Traces of powers of H for an Ising–XXZ model on a star with three arms

Each site has a spin ½ with Pauli matrices X, Y, Z, and a string is a product of these. From symmetries and four moments of the spectrum, bound the lowest eigenvalue E₀ of
  (a) H = Z₁Z₂ + Z₁Z₃ + Z₁Z₄ + X₁X₃ + Y₁Y₃
  (b) H = 3Z₁Z₂ + 3Z₁Z₃ + 3Z₁Z₄ + X₁X₃ + Y₁Y₃

Bounds are rounded outwards (lower ones down, upper ones up). Percentages come from the rounded numbers as printed.

(a) Let τ be the trace divided by 16, which picks out the constant term. Then τ(H) = 0 and τ(H²) = 1 + 1 + 1 + 1 + 1 = 5. The commuting pairs give
  2(Z₁Z₂)(Z₁Z₃) = 2Z₂Z₃
  2(Z₁Z₂)(Z₁Z₄) = 2Z₂Z₄
  2(Z₁Z₃)(Z₁Z₄) = 2Z₃Z₄
  2(Z₁Z₃)(X₁X₃) = −2Y₁Y₃
  2(Z₁Z₃)(Y₁Y₃) = −2X₁X₃
  2(X₁X₃)(Y₁Y₃) = −2Z₁Z₃
so H² = 5 + 2Z₂Z₃ + 2Z₂Z₄ + 2Z₃Z₄ − 2Y₁Y₃ − 2X₁X₃ − 2Z₁Z₃. Pairing equal strings, τ(H³) = −2 − 2 − 2 = −6 and τ(H⁴) = 5² + 2² + 2² + 2² + 2² + 2² + 2² = 49.

By Samuelson's inequality, a value taken by a fraction w of a list is within √(variance·(1/w − 1)) of its mean. With w = 1/16, E₀ ≥ −√(5·15) = −5√3 ≥ −8.6603. But Z₂ and X₁X₂X₃X₄ commute with H and anticommute with each other, so every level is at least double. Then w = 1/8 and E₀ ≥ −√35 ≥ −5.9161.

The same inequality holds for the spectrum of (H − 1/2)². For (H − a)², the mean is τ(H²) + a² and the variance is τ(H⁴) − τ(H²)² − 4aτ(H³) + 4a²τ(H²). Here the mean is 5 + 1/4 = 21/4 and the variance is 49 − 25 + 12 + 5 = 41. So (E₀ − 1/2)² ≤ 21/4 + √(41·7) = 21/4 + √287, and E₀ ≥ −4.2108.

The best mixed state proportional to (H − b)² has as its energy the lower root of τ(H²)x² − τ(H³)x − τ(H²)². From 5x² + 6x − 25 = 0, E₀ ≤ −2.9151. To do better, take these blocks side by side (unnormalized, with Z = 1 on ↑):
  2|↑↑↓⟩ − 5|↓↑↑⟩ on sites 1, 2 and 3, with ⟨Z₁⟩ = ⟨Z₁Z₂⟩ = −21/29, ⟨X₁X₃⟩ = ⟨Y₁Y₃⟩ = −20/29, ⟨Z₁Z₃⟩ = −1
  |↑⟩ on site 4, with ⟨Z₄⟩ = 1
A term's mean is the product of its parts' means in the blocks. This gives ⟨H⟩ = −21/29 − 1 − 21/29 − 20/29 − 20/29 = −111/29 ≤ −3.8275.

Hence −4.2108 ≤ E₀ ≤ −3.8275, a gap of 10% of the trial energy's depth below the spectrum's mean (at 0). Numerically (uncertified) E₀ ≈ −3.8284, so the lower bound has over 99% of the slack.

(b) Here τ(H²) = 9 + 9 + 9 + 1 + 1 = 29. The commuting pairs give
  2(3Z₁Z₂)(3Z₁Z₃) = 18Z₂Z₃
  2(3Z₁Z₂)(3Z₁Z₄) = 18Z₂Z₄
  2(3Z₁Z₃)(3Z₁Z₄) = 18Z₃Z₄
  2(3Z₁Z₃)(X₁X₃) = −6Y₁Y₃
  2(3Z₁Z₃)(Y₁Y₃) = −6X₁X₃
  2(X₁X₃)(Y₁Y₃) = −2Z₁Z₃
so H² = 29 + 18Z₂Z₃ + 18Z₂Z₄ + 18Z₃Z₄ − 6Y₁Y₃ − 6X₁X₃ − 2Z₁Z₃. Pairing equal strings, τ(H³) = 3·(−2) − 6 − 6 = −18 and τ(H⁴) = 29² + 18² + 18² + 18² + 6² + 6² + 2² = 1889.

With w = 1/16, E₀ ≥ −√(29·15) = −√435 ≥ −20.8567. Again every level is at least double. Then w = 1/8 and E₀ ≥ −√203 ≥ −14.2479.

The same inequality holds for the spectrum of (H − 5/2)². Here the mean is 29 + 25/4 = 141/4 and the variance is 1889 − 841 + 180 + 725 = 1953. So (E₀ − 5/2)² ≤ 141/4 + √(1953·7) = 141/4 + 21√31, and E₀ ≥ −9.8359.

From 29x² + 18x − 841 = 0, E₀ ≤ −5.7044. To do better, take these blocks side by side:
  6|↑↓↓⟩ − |↓↓↑⟩ on sites 1, 2 and 3, with ⟨Z₁⟩ = 35/37, ⟨X₁X₃⟩ = ⟨Y₁Y₃⟩ = −12/37, ⟨Z₁Z₂⟩ = −35/37, ⟨Z₁Z₃⟩ = −1
  |↓⟩ on site 4, with ⟨Z₄⟩ = −1
This gives ⟨H⟩ = 3·(−35/37) + 3·(−1) + 3·(35/37)·(−1) − 12/37 − 12/37 = −345/37 ≤ −9.3243.

Hence −9.8359 ≤ E₀ ≤ −9.3243, a gap of 5.5% of the trial energy's depth below the spectrum's mean (at 0). Numerically E₀ ≈ −9.3246, so the lower bound has over 99% of the slack.